Concavity in a coupling for the spin-1/2 XXZ model on a graph of eight sites and nine bonds

The bonds ⟨ij⟩ are 1–2, 2–3, 2–4, 3–5, 3–6, 4–5, 4–6, 5–7, 6–8. H = Σ J [SᵢˣSⱼˣ + SᵢʸSⱼʸ + Δ SᵢᶻSⱼᶻ], in the sector whose total Sᶻ is N below its maximum. Bound the lowest eigenvalue E(Δ) over the whole range given, and at its midpoint the ground-state mean O of dH/dΔ, which is Σ J SᵢᶻSⱼᶻ.
  (a) N = 4; J = 4; −1 ≤ Δ ≤ 3
  (b) N = 4; J = 4; 0 ≤ Δ ≤ 4
  (c) N = 4; J = 4; 1 ≤ Δ ≤ 3

Bounds are rounded outwards (lower ones down, upper ones up). Percentages come from the rounded numbers as printed.

(a) Turn sites 2, 5 and 6 by π about z, which reverses the sign of the transverse terms (Marshall). No off-diagonal element is positive, so by Perron–Frobenius some ground state is nonnegative and has every symmetry. Up to the site permutations (1 7 8)(2 5 6), (3 4) and (1 7)(2 5), and flipping all spins, the amplitudes (with their weights) are ψ₁ on ↓↓↓↓↑↑↑↑ (6), ψ₂ on ↓↓↓↑↓↑↑↑ (24), ψ₃ on ↓↓↑↑↓↓↑↑ (6), ψ₄ on ↓↓↑↑↓↑↑↓ (12), ψ₅ on ↓↓↑↑↑↑↓↓ (6), ψ₆ on ↓↑↓↑↓↓↑↑ (12), ψ₇ on ↓↑↓↑↑↑↓↓ (4). The weight w counts the configurations that share an amplitude. H is symmetric for the squared norm Σ wψ², and ⟨H⟩ = Σ wψ(Hψ)/Σ wψ². On the amplitudes, H acts as
  (Hψ)₁ = Δψ₁ − 8ψ₂
  (Hψ)₂ = −2ψ₁ + (−2 + Δ)ψ₂ − 2ψ₃ − 2ψ₄
  (Hψ)₃ = −8ψ₂ − 7Δψ₃ − 4ψ₄ − 4ψ₆
  (Hψ)₄ = −4ψ₂ − 2ψ₃ − 3Δψ₄ − 2ψ₅ − 4ψ₆
  (Hψ)₅ = −4ψ₄ + Δψ₅ − 4ψ₇
  (Hψ)₆ = −2ψ₃ − 4ψ₄ + (−4 − 3Δ)ψ₆ − 2ψ₇
  (Hψ)₇ = −6ψ₅ − 6ψ₆ − 3Δψ₇

For any positive ψ, the lowest level is a weighted average of the entry-by-entry ratios Hψ/ψ, as the overlap of ψ with that nonnegative ground state shows. So the least ratio is a lower bound (Barta). Barta's bound at the two ends:
  at Δ = −1, ψ = (1, 1, 1, 1, 1, 1, 1) gives Hψ = (−9, −9, −9, −9, −9, −9, −9) and E ≥ −9
  at Δ = 3, ψ = (2, 6, 58, 15, 4, 18, 9) gives Hψ = (−42, −144, −1398, −355, −84, −428, −213) and E ≥ −699/29 ≥ −24.11
A minimum of linear functions is concave, so in between E lies above the chord through these bounds: E ≥ −12.7775 − 3.7775Δ.

The trial state (2, 4, 15, 9, 4, 11, 8) gives
  E ≤ [−384 − 5760 − 10080 − 10584 − 1632 − 16632 − 2880 + (24 + 384 − 9450 − 2916 + 96 − 4356 − 768)Δ]/(24 + 384 + 1350 + 972 + 96 + 1452 + 256) = (−47952 − 16986Δ)/4534,
so −16.555 ≤ E(1) ≤ −14.32. The midpoint's ground state is a trial state at both ends, so E(midpoint ± s) ≤ E(midpoint) ± sO. Thus (−24.11 + 14.32)/2 ≤ O ≤ (−14.32 + 9)/2, or −4.895 ≤ O ≤ −2.660. Numerically (uncertified) E(1) ≈ −14.330 and O ≈ −3.758, so the range is 59% of |O|.

(b) Now
  (Hψ)₁ = Δψ₁ − 8ψ₂
  (Hψ)₂ = −2ψ₁ + (−2 + Δ)ψ₂ − 2ψ₃ − 2ψ₄
  (Hψ)₃ = −8ψ₂ − 7Δψ₃ − 4ψ₄ − 4ψ₆
  (Hψ)₄ = −4ψ₂ − 2ψ₃ − 3Δψ₄ − 2ψ₅ − 4ψ₆
  (Hψ)₅ = −4ψ₄ + Δψ₅ − 4ψ₇
  (Hψ)₆ = −2ψ₃ − 4ψ₄ + (−4 − 3Δ)ψ₆ − 2ψ₇
  (Hψ)₇ = −6ψ₅ − 6ψ₆ − 3Δψ₇

Barta's bound at the two ends:
  at Δ = 0, ψ = (18, 25, 53, 43, 32, 52, 46) gives Hψ = (−200, −278, −580, −478, −356, −578, −504) and E ≥ −89/8 ≥ −11.13
  at Δ = 4, ψ = (1, 4, 53, 10, 2, 11, 5) gives Hψ = (−28, −120, −1600, −290, −52, −332, −138) and E ≥ −1600/53 ≥ −30.19
The chord gives E ≥ −11.13 − 4.765Δ.

The trial state (1, 2, 13, 5, 2, 6, 4) gives
  E ≤ [−96 − 2016 − 4680 − 3720 − 432 − 5616 − 768 + (6 + 96 − 7098 − 900 + 24 − 1296 − 192)Δ]/(6 + 96 + 1014 + 300 + 24 + 432 + 64) = (−17328 − 9360Δ)/1936,
so −20.660 ≤ E(2) ≤ −18.61. The ends then give (−30.19 + 18.61)/2 ≤ O ≤ (−18.61 + 11.13)/2, or −5.790 ≤ O ≤ −3.740. Numerically E(2) ≈ −18.633 and O ≈ −4.862, so the range is 42% of |O|.

(c) Now
  (Hψ)₁ = Δψ₁ − 8ψ₂
  (Hψ)₂ = −2ψ₁ + (−2 + Δ)ψ₂ − 2ψ₃ − 2ψ₄
  (Hψ)₃ = −8ψ₂ − 7Δψ₃ − 4ψ₄ − 4ψ₆
  (Hψ)₄ = −4ψ₂ − 2ψ₃ − 3Δψ₄ − 2ψ₅ − 4ψ₆
  (Hψ)₅ = −4ψ₄ + Δψ₅ − 4ψ₇
  (Hψ)₆ = −2ψ₃ − 4ψ₄ + (−4 − 3Δ)ψ₆ − 2ψ₇
  (Hψ)₇ = −6ψ₅ − 6ψ₆ − 3Δψ₇

Barta's bound at the two ends:
  at Δ = 1, ψ = (7, 13, 50, 29, 15, 37, 28) gives Hψ = (−97, −185, −718, −417, −213, −531, −396) and E ≥ −417/29 ≥ −14.38
  at Δ = 3, ψ = (2, 6, 58, 15, 4, 18, 9) gives Hψ = (−42, −144, −1398, −355, −84, −428, −213) and E ≥ −699/29 ≥ −24.11
The chord gives E ≥ −9.515 − 4.865Δ.

The trial state (1, 2, 13, 5, 2, 6, 4) gives
  E ≤ [−96 − 2016 − 4680 − 3720 − 432 − 5616 − 768 + (6 + 96 − 7098 − 900 + 24 − 1296 − 192)Δ]/(6 + 96 + 1014 + 300 + 24 + 432 + 64) = (−17328 − 9360Δ)/1936,
so −19.245 ≤ E(2) ≤ −18.61. The ends then give (−24.11 + 18.61) ≤ O ≤ (−18.61 + 14.38), or −5.500 ≤ O ≤ −4.230. Numerically E(2) ≈ −18.633 and O ≈ −4.862, so the range is 26% of |O|.